Ground-state conditions on ⟨X⟩ for the mixed-field Ising antiferromagnet on the ruby lattice with centred hexagons, J = (0.6, 1, 0.6), g = 4, h = 5

Spins 1/2 with Pauli matrices X, Y, Z sit on the infinite ruby lattice with centred hexagons. Its 2D cell has seven sites (A, B1 to B6), and B5(0,1) is B5 shifted by (0,1) cells. Each cell's 18 bonds form three symmetry classes:
class 1, J₁ = 0.6: B1–B2, B1–B3, B2–B3, B4–B5, B4–B6, B5–B6 (making triangles)
class 2, J₂ = 1: B1–B4, B1–B5(0,1), B2–B4(1,0), B2–B6(0,1), B3–B5(1,0), B3–B6 (making hexagons)
class 3, J₃ = 0.6: A–B1, A–B2(−1,0), A–B3(−1,1), A–B4, A–B5(0,1), A–B6(−1,1) (spokes, making six-arm stars)
H = Σ J ZᵢZⱼ − h Σ Xᵢ − g Σ Zᵢ counts each bond once, with g = 4 and h = 5. Bound x(B), the mean of ⟨X⟩ over the B sites, from both sides, for every periodic state that has the least energy per site, e.

Bounds and ranges are rounded outwards (lower ends down, upper ends up). Widths and percentages come from the printed numbers.

Let z₁, z₂, z₃ be the means of ⟨ZZ⟩ over each class, x(A), x(B) those of ⟨X⟩ over each letter's sites and m(A), m(B) those of ⟨Z⟩ over each letter's sites. Then e = (18/35)z₁ + (6/7)z₂ + (18/35)z₃ − (5/7)x(A) − (30/7)x(B) − (4/7)m(A) − (24/7)m(B). A ground state is stationary, ⟨[H, O]⟩ = 0 for any local O. It is also stable, ⟨P†[H, P]⟩ ≥ 0, as no local operator P can lower its energy (Bratteli–Kishimoto–Robinson). Both conditions are linear in the state, so they survive averaging over symmetries.

Call B1 site 0 and its neighbours B2, B3, B4, B5(0,1), A sites 1 to 5. Then
  [H, Z₀]/2i = 5Y₀
  [H, Y₀]/2i = 4X₀ − 5Z₀ − 0.6 X₀Z₁ − 0.6 X₀Z₂ − X₀Z₃ − X₀Z₄ − 0.6 X₀Z₅
For P = aZ₀ + ibY₀, stability reads a²(5x(B)) + 2ab(5) + b²(4m(B) + 5x(B) − 1.2 z₁ − 2z₂ − 0.6 z₃) ≥ 0 for all real a and b. In particular a = ±b gives 10x(B) + 4m(B) − 1.2 z₁ − 2z₂ − 0.6 z₃ + 10 ≥ 0 and 10x(B) + 4m(B) − 1.2 z₁ − 2z₂ − 0.6 z₃ − 10 ≥ 0.
Stationarity of Y₀Z₁, with equivalent strings merged, is
  −0.6 x(B) + 4⟨X₀Z₁⟩ + 5⟨Y₀Y₁⟩ − 5z₁ − 0.6 ⟨X₀Z₁Z₂⟩ − ⟨X₀Z₁Z₃⟩ − ⟨X₀Z₁Z₄⟩ − 0.6 ⟨X₀Z₁Z₅⟩ = 0.

Any state bounds e from above. These repeat a unit along the given cell vectors, perhaps with commuting or disjoint gates on top, so that interval arithmetic can evaluate them on the infinite lattice.
optimized unit | repeated by | e ≤
seven unentangled spins | (1,0) (0,1) | −5.8855
seven spins with 18 commuting gates exp(−iθSᶻSᶻ), one a bond, in local axes | (1,0) (0,1) | −5.9265
two 14-site clusters | (2,−2) (1,1) | −5.9198
one 14-site cluster joined by two 4-site and two 3-site gates | (1,0) (1,−2) | −5.9272

The matrix ⟨P†Q⟩ over any list of operators is positive semidefinite in every state. A ground state averaged over symmetries keeps its energy, so entries can be equated under translations and 12 point operations, and many vanish or coincide by spin symmetries and time reversal. Optimizing over the remaining entries, or moments, is a semidefinite program, whose dual certificate is verified in interval arithmetic. Lists are centred on A and B1, with 1 included, and reach is the sum of an operator's sites' distances from the centre, in bonds. This positivity uses X, Y, Z to reach 2 (57+51); H's own bond strings to reach 4 (36+32); other Pauli strings on bonds to reach 2 (96+64). Stability uses X, Y, Z to reach 1 (21+18); bond strings to reach 1 (54+45). The equations come from those short products O of two listed operators whose commutator needs no new moment. Each row minimizes and maximizes x(B), and also e where no trial energy is assumed.
row | constraints | moments | equations | x(B) | width, of the possible 2 | e | seconds for x(B)
1 | positivity, and e at most the unentangled state's | 1235 | 0 | 0.847 to 0.943 | 4.8% | ≥ −5.9276 | 3
2 | positivity, and e at most the best trial state's | 1235 | 0 | 0.896 to 0.906 | 0.50% | ≥ −5.9276 | 3
3 | positivity and stationarity, with no trial state | 1235 | 54 | −0.625 to 0.901 | 76% | −5.9276 to 7.4152 | 3
4 | row 3, and stability for P on one site | 1235 | 54 | 0.891 to 0.901 | 0.50% | −5.9276 to −5.8848 | 3
5 | row 3, and stability for sums of one-site operators | 1235 | 54 | 0.900 to 0.901 | 0.050% | −5.9276 to −5.9261 | 4
6 | row 5, with bond strings in those sums | 1444 | 106 | 0.900 to 0.901 | 0.050% | −5.9276 to −5.9272 | 7
7 | row 6 without stationarity | 1444 | 0 | 0.900 to 0.901 | 0.050% | −5.9276 to −5.9271 | 7
8 | row 6, and e at most the best trial state's | 1444 | 106 | 0.900 to 0.901 | 0.050% | ≥ −5.9276 | 5
9 | row 8 with longer lists | 3553 | 407 | 0.900 to 0.901 | 0.050% | ≥ −5.9276 | 54

Row 9 takes H's own bond strings to reach 5 (60+56) for positivity and X, Y, Z to reach 2 (57+51) for stability. The trial energy alone (row 2) leaves a window of 0.01, stability and stationarity alone (row 6) leave 0.001, and together (row 8) they leave 0.001.

The rows' certificates aren't printed. Row 1 gives the best lower bound on e, and a trial state the best upper one. So −5.9276 ≤ e ≤ −5.9272. Diagonalizing 14 sites with periods (1,0) (1,−2) gives an uncertified −5.9263, which the upper bound rules out for the infinite lattice.
The result is 0.900 ≤ x(B) ≤ 0.901, from row 5. The unentangled state has 0.904, which is ruled out, and the best trial state has 0.901. Row 8 also bounds other symmetry-averaged means:
mean | proved range
z₁ | 0.138 to 0.140
z₂ | 0.114 to 0.116
z₃ | 0.152 to 0.154
ZZ on A–B2 (2 steps apart) | 0.182 to 0.185
ZZ on A–A(1,0) (3 steps apart) | 0.185 to 0.196
ZZ on A–B1(0,1) (3 steps apart) | 0.176 to 0.187

At other fields, row 6 needs no trial state to give:
h | x(B) | e | width of e's range, relative to its lower end
2 | 0.782 to 0.785 | −3.3736 to −3.3715 | 0.062%
3 | 0.839 to 0.840 | −4.1833 to −4.1821 | 0.029%
4 | 0.875 to 0.876 | −5.0399 to −5.0393 | 0.012%
6 | 0.918 to 0.919 | −6.8371 to −6.8368 | 0.0044%
7 | 0.932 to 0.933 | −7.7626 to −7.7623 | 0.0039%
9 | 0.951 to 0.952 | −9.6470 to −9.6468 | 0.0021%